Mean-field theory and entanglement in the transverse-field Ising model on a strip of three triangles

Each site has a spin ½ with Pauli matrices X, Y, Z, and a string is a product of these. Is the lowest energy of a product of single-site states also a lower bound on the lowest eigenvalue E₀?
  (a) H = −2Z₁Z₂ − Z₁Z₃ − 2Z₂Z₃ − Z₂Z₄ − 2Z₃Z₄ − Z₃Z₅ − 2Z₄Z₅ − 5X₁ − 4X₂ − 4X₃ − 4X₄ − 5X₅
  (b) H = −3Z₁Z₂ − Z₁Z₃ − Z₂Z₃ − Z₂Z₄ − Z₃Z₄ − Z₃Z₅ − 3Z₄Z₅ − 5X₁ − 2X₂ − 5X₃ − 2X₄ − 5X₅

Bounds are rounded outwards (lower ones down, upper ones up). Percentages come from the rounded numbers as printed.

(a) Such a product, with Bloch vectors (xᵢ, yᵢ, zᵢ), has the energy E = −2z₁z₂ − z₁z₃ − 2z₂z₃ − z₂z₄ − 2z₃z₄ − z₃z₅ − 2z₄z₅ − 5x₁ − 4x₂ − 4x₃ − 4x₄ − 5x₅. Each vector has length at most 1, so with one Lagrange multiplier for each site,
  L = 6(x₁² + z₁²) + 5(x₂² + z₂²) + 5(x₃² + z₃²) + 5(x₄² + z₄²) + 6(x₅² + z₅²) ≤ 27,
and completing the squares gives
  2E + L + 269/15 = (1/5)(5x₂ − 4)² + (1/5)(5x₃ − 4)² + (1/5)(5x₄ − 4)² + (1/6)(6x₁ − 5)² + (1/6)(6x₅ − 5)² + (1/6)(6z₁ − 2z₂ − z₃)² + (1/6)(−z₃ − 2z₄ + 6z₅)² + (7/6)(−z₂ + 2z₃ − z₄)² + (1/114)(19z₂ − 13z₄)² + (32/19)z₄².
So every product of single-site states, and every mixture of them, has E ≥ −(27 + 269/15)/2 = −337/15 ≥ −22.4667.

Now allow entanglement, and start from the state with X₁ = X₂ = X₃ = X₄ = X₅ = 1. With c = cos θ and s = sin θ, U = exp(iθG/2) has U†PU = cP + i·sPG if P anticommutes with G. Apply U in turn for
  G = Z₂Y₃, c₁ = 24/25, s₁ = 7/25
  G = Z₃Y₄, c₂ = 24/25, s₂ = 7/25
  G = Z₄Y₅, c₃ = 24/25, s₃ = 7/25
  G = Y₁Z₂, c₄ = 24/25, s₄ = 7/25
Only products of the fixed strings have nonzero means in the starting state, so ⟨Z₁Z₂⟩ = s₄ = 7/25, ⟨Z₁Z₃⟩ = s₁s₄ = 49/625, ⟨Z₂Z₃⟩ = s₁ = 7/25, ⟨Z₂Z₄⟩ = s₁s₂ = 49/625, ⟨Z₃Z₄⟩ = s₂ = 7/25, ⟨Z₃Z₅⟩ = s₂s₃ = 49/625, ⟨Z₄Z₅⟩ = s₃ = 7/25, ⟨X₁⟩ = c₄ = 24/25, ⟨X₂⟩ = c₁c₄ = 576/625, ⟨X₃⟩ = c₁c₂ = 576/625, ⟨X₄⟩ = c₂c₃ = 576/625, ⟨X₅⟩ = c₃ = 24/25. This gives ⟨H⟩ = −2·(7/25) − 49/625 − 2·(7/25) − 49/625 − 2·(7/25) − 49/625 − 2·(7/25) − 5·(24/25) − 4·(576/625) − 4·(576/625) − 4·(576/625) − 5·(24/25) = −23.1344. That is 3.0% deeper than the bound on products. So mean-field theory gives no lower bound, and every ground state is entangled.

On any set of mutually anticommuting strings P, Σ⟨P⟩² ≤ 1, because the operator Σ⟨P⟩P has the mean Σ⟨P⟩² and squares to that same number. These inequalities can be added with weights. The weighted sets
  4 × {Z₁Z₂, X₁}
  1 × {Z₁Z₃, X₁}
  1 × {Z₁Z₃, X₃}
  4 × {Z₂Z₃, X₂}
  2 × {Z₂Z₄, X₄}
  3 × {Z₃Z₄, X₃}
  1 × {Z₃Z₄, X₄}
  2 × {Z₃Z₅, X₅}
  1 × {Z₄Z₅, X₄}
  3 × {Z₄Z₅, X₅}
add up to 4⟨Z₁Z₂⟩² + 2⟨Z₁Z₃⟩² + 4⟨Z₂Z₃⟩² + 2⟨Z₂Z₄⟩² + 4⟨Z₃Z₄⟩² + 2⟨Z₃Z₅⟩² + 4⟨Z₄Z₅⟩² + 5⟨X₁⟩² + 4⟨X₂⟩² + 4⟨X₃⟩² + 4⟨X₄⟩² + 5⟨X₅⟩² ≤ 22. By Cauchy–Schwarz, with each squared coupling divided by its coefficient in that sum,
  ⟨H⟩² ≤ 22·(4/4 + 1/2 + 4/4 + 1/2 + 4/4 + 1/2 + 4/4 + 25/5 + 16/4 + 16/4 + 16/4 + 25/5) = 605,
so all states have ⟨H⟩ ≥ −11√5 ≥ −24.5968.

Hence −24.5968 ≤ E₀ ≤ −23.1344, a gap of 6.3% of the trial energy's depth below the spectrum's mean (at 0). Numerically (uncertified) E₀ ≈ −23.4267, so the lower bound has 80% of the slack.

(b) Here E = −3z₁z₂ − z₁z₃ − z₂z₃ − z₂z₄ − z₃z₄ − z₃z₅ − 3z₄z₅ − 5x₁ − 2x₂ − 5x₃ − 2x₄ − 5x₅. With
  L = 6(x₁² + z₁²) + (7/2)(x₂² + z₂²) + 6(x₃² + z₃²) + (7/2)(x₄² + z₄²) + 6(x₅² + z₅²) ≤ 25,
we have
  2E + L + 207/14 = (1/6)(6x₁ − 5)² + (1/6)(6x₃ − 5)² + (1/6)(6x₅ − 5)² + (1/14)(7x₂ − 4)² + (1/14)(7x₄ − 4)² + (1/6)(6z₁ − 3z₂ − z₃)² + (1/8)(4z₂ − 3z₃ − 2z₄)² + (1/6)(−z₃ − 3z₄ + 6z₅)² + (3/8)(−3z₃ + 2z₄)² + (7/6)z₃².
So every product of single-site states has E ≥ −(25 + 207/14)/2 = −557/28 ≥ −19.8929.

Now allow entanglement, and take these blocks side by side (unnormalized, with Z = 1 on ↑):
  3|↑↑⟩ + 2|↑↓⟩ + 2|↓↑⟩ + 3|↓↓⟩ on sites 1 and 2, with ⟨X₁⟩ = ⟨X₂⟩ = 12/13, ⟨Z₁⟩ = ⟨Z₂⟩ = 0, ⟨Z₁Z₂⟩ = 5/13
  5|↑↑↑⟩ + 3|↑↑↓⟩ + 3|↑↓↑⟩ + 4|↑↓↓⟩ + 4|↓↑↑⟩ + 3|↓↑↓⟩ + 3|↓↓↑⟩ + 5|↓↓↓⟩ on sites 3, 4 and 5, with ⟨X₃⟩ = 58/59, ⟨Z₃⟩ = ⟨Z₄⟩ = 0, ⟨X₄⟩ = ⟨X₅⟩ = 54/59, ⟨Z₃Z₄⟩ = ⟨Z₃Z₅⟩ = 9/59, ⟨Z₄Z₅⟩ = 23/59
A term's mean is the product of its parts' means in the blocks. This gives ⟨H⟩ = −3·(5/13) − 9/59 − 9/59 − 3·(23/59) − 5·(12/13) − 2·(12/13) − 5·(58/59) − 2·(54/59) − 5·(54/59) ≤ −20.4119. That is 2.6% deeper than the bound on products, so the ground state is entangled.

The weighted sets
  3 × {Z₁Z₂, X₁}
  1 × {Z₁Z₃, X₃}
  1 × {Z₂Z₃, X₃}
  1 × {Z₂Z₄, X₂}
  1 × {Z₃Z₄, X₃}
  1 × {Z₃Z₅, X₅}
  1 × {Z₄Z₅, X₄}
  2 × {Z₄Z₅, X₅}
add up to 3⟨Z₁Z₂⟩² + ⟨Z₁Z₃⟩² + ⟨Z₂Z₃⟩² + ⟨Z₂Z₄⟩² + ⟨Z₃Z₄⟩² + ⟨Z₃Z₅⟩² + 3⟨Z₄Z₅⟩² + 3⟨X₁⟩² + ⟨X₂⟩² + 3⟨X₃⟩² + ⟨X₄⟩² + 3⟨X₅⟩² ≤ 11. By Cauchy–Schwarz,
  ⟨H⟩² ≤ 11·(9/3 + 1 + 1 + 1 + 1 + 1 + 9/3 + 25/3 + 4 + 25/3 + 4 + 25/3) = 484,
so all states have ⟨H⟩ ≥ −22.

Hence −22 ≤ E₀ ≤ −20.4119, a gap of 7.8% of the trial energy's depth below the spectrum's mean (at 0). Numerically E₀ ≈ −20.8896, so the lower bound has 70% of the slack.